Sharing out the kinetic energy in BeHeH₃⁸⁺ as a piece of the face-centred cubic lattice

Nuclei 1–5, of charges 2, 1, 4, 1, 1, are fixed at (0,1,1), (1,0,1), (1,1,0), (1,1,2) and (2,2,2), in units of 0.6/√2. An electron in ℝ³, at distances r₁, …, r₅ from them, has H = −½Δ − 2/r₁ − 1/r₂ − 4/r₃ − 1/r₄ − 1/r₅ in atomic units. How well do fragments of fewer than 5 nuclei bound its ground energy E from below?

Bounds are rounded outwards (lower ones down, upper ones up). Gaps, and the percentages of them closed, come from the printed bounds.

The point group is C₁, and no two sites are equivalent. The distances are
site | to 1 | to 2 | to 3 | to 4 | to 5
1 | 0 | 0.6 | 0.6 | 0.6 | 1.04
2 | 0.6 | 0 | 0.6 | 0.6 | 1.04
3 | 0.6 | 0.6 | 0 | 0.849 | 1.04
4 | 0.6 | 0.6 | 0.849 | 0 | 0.6
5 | 1.04 | 1.04 | 1.04 | 0.6 | 0

If H is an average of Hamiltonians with charges on fewer sites, E is at least the average of their ground energies, since H's ground state is a trial state for each of these fragments. Single atoms do best with charge 9 each and the weights 2/9, 1/9, 4/9, 1/9 and 1/9, which gives E ≥ −40.5. For more sites, a search with linear programs picks weights, and charges in steps of 0.5. Beyond pairs it skips some sets of sites, favouring the most spread out. Pairs are certified in spheroidal coordinates, larger fragments by Birman–Schwinger.

With nearest-neighbour pairs:
−½Δ − 3.5/r₁ − 5/r₃ (sites 0.6 apart) ≥ −18.83, weight 2/5
−½Δ − 4/r₁ − 5/r₃ ≥ −19.94, weight 3/20
−½Δ − 4/r₂ − 5/r₃ (sites 0.6 apart) ≥ −19.94, weight 1/4
−½Δ − 5/r₄ − 5/r₅ (sites 0.6 apart) ≥ −22.78, weight 1/5
The charges add up: (2/5)(3.5) + (3/20)(4) = 2 on {1}; (1/4)(4) = 1 on {2}; (2/5)(5) + (3/20)(5) + (1/4)(5) = 4 on {3}; (1/5)(5) = 1 on {4}; (1/5)(5) = 1 on {5}. So E ≥ −(2/5)(18.83) − (3/20)(19.94) − (1/4)(19.94) − (1/5)(22.78) ≥ −20.07.

With all pairs:
−½Δ − 4.5/r₁ − 4.5/r₃ (sites 0.6 apart) ≥ −19.41, weight 4/9
−½Δ − 4.5/r₂ − 4.5/r₃ (sites 0.6 apart) ≥ −19.41, weight 1/9
−½Δ − 4.5/r₂ − 4.5/r₅ (sites 1.04 apart) ≥ −15.07, weight 1/9
−½Δ − 4.5/r₃ − 4.5/r₄ (sites 0.849 apart) ≥ −16.47, weight 2/9
−½Δ − 4.5/r₃ − 4.5/r₅ (sites 1.04 apart) ≥ −15.07, weight 1/9
The charges add up: (4/9)(4.5) = 2 on {1}; (1/9)(4.5) + (1/9)(4.5) = 1 on {2}; (4/9)(4.5) + (1/9)(4.5) + (2/9)(4.5) + (1/9)(4.5) = 4 on {3}; (2/9)(4.5) = 1 on {4}; (1/9)(4.5) + (1/9)(4.5) = 1 on {5}. So E ≥ −(4/9)(19.41) − (1/9)(19.41) − (1/9)(15.07) − (2/9)(16.47) − (1/9)(15.07) ≥ −17.80.

With triples:
−½Δ − 4/r₁ − 4/r₃ − 1/r₅ (sites 0.6, 1.04, 1.04 apart) ≥ −17.21, weight 1/3
−½Δ − 4/r₁ − 4/r₃ − 1.5/r₅ ≥ −17.71, weight 1/6
−½Δ − 3.5/r₂ − 3.5/r₃ − 1.5/r₅ (sites 0.6, 1.04, 1.04 apart) ≥ −14.71, weight 2/9
−½Δ − 4/r₂ − 4/r₃ − 1.5/r₅ ≥ −17.71, weight 1/18
−½Δ − 4.5/r₃ − 4.5/r₄ (sites 0.849 apart) ≥ −16.47, weight 2/9
The charges add up: (1/3)(4) + (1/6)(4) = 2 on {1}; (2/9)(3.5) + (1/18)(4) = 1 on {2}; (1/3)(4) + (1/6)(4) + (2/9)(3.5) + (1/18)(4) + (2/9)(4.5) = 4 on {3}; (2/9)(4.5) = 1 on {4}; (1/3)(1) + (1/6)(1.5) + (2/9)(1.5) + (1/18)(1.5) = 1 on {5}. So E ≥ −(1/3)(17.21) − (1/6)(17.71) − (2/9)(14.71) − (1/18)(17.71) − (2/9)(16.47) ≥ −16.61.

With quadruples:
−½Δ − 2/r₁ − 2/r₂ − 4/r₃ − 1.5/r₅ (sites 0.6, 0.6, 1.04, 0.6, 1.04, 1.04 apart) ≥ −16.64, weight 1/2
−½Δ − 2/r₁ − 4/r₃ − 2/r₄ − 0.5/r₅ (sites 0.6, 0.6, 1.04, 0.849, 1.04, 0.6 apart) ≥ −14.68, weight 1/2
The charges add up: (1/2)(2) + (1/2)(2) = 2 on {1}; (1/2)(2) = 1 on {2}; (1/2)(4) + (1/2)(4) = 4 on {3}; (1/2)(2) = 1 on {4}; (1/2)(1.5) + (1/2)(0.5) = 1 on {5}. So E ≥ −(1/2)(16.64) − (1/2)(14.68) ≥ −15.66.

All 5 nuclei together, with 8 Sturmian shells each, give −15.62 ≤ E ≤ −15.47 in 1.4 s. Gaps are measured from −15.47.
fragments | site sets tried | lower | gap/(−E) | previous gap closed | added time
atoms | 5 | −40.5 | 162% | – | –
nearest-neighbour pairs | 6 | −20.07 | 30% | 82% | 0.6 s
all pairs | 10 | −17.80 | 15% | 49% | 0.3 s
triples | 6 | −16.61 | 7.4% | 51% | 16 s
quadruples | 4 | −15.66 | 1.2% | 83% | 17 s
About 17% of the last gap is slack in the fragments' own floors, judging by uncertified energies.

By weight, the chosen pairs are 0.753 apart, against 0.757 over all 10 pairs. Searching again without one pair takes −17.80 to −21.87 for {1,3}, −19.04 for {3,4}, −18.46 for {3,5}, −18.42 for {2,3} and −17.80 for {2,5}. The pair bound lets each fragment choose its own state, with these uncertified moments:
state | ⟨−½Δ⟩ | ⟨1/r⟩ at 1 | ⟨1/r⟩ at 2 | ⟨1/r⟩ at 3 | ⟨1/r⟩ at 4 | ⟨1/r⟩ at 5
{1,3}, charges 4.5, 4.5 | 10.1 | 3.28 | – | 3.28 | – | –
{2,3}, charges 4.5, 4.5 | 10.1 | – | 3.28 | 3.28 | – | –
{2,5}, charges 4.5, 4.5 | 8.87 | – | 2.66 | – | – | 2.66
{3,4}, charges 4.5, 4.5 | 8.93 | – | – | 2.82 | 2.82 | –
{3,5}, charges 4.5, 4.5 | 8.87 | – | – | 2.66 | – | 2.66
all 5 | 7.9 | 2.02 | 1.85 | 3.79 | 1.38 | 1.02
On average they pay 9.57 of kinetic energy for 27.4 of attraction, where the real state pays 7.9 for 23.4.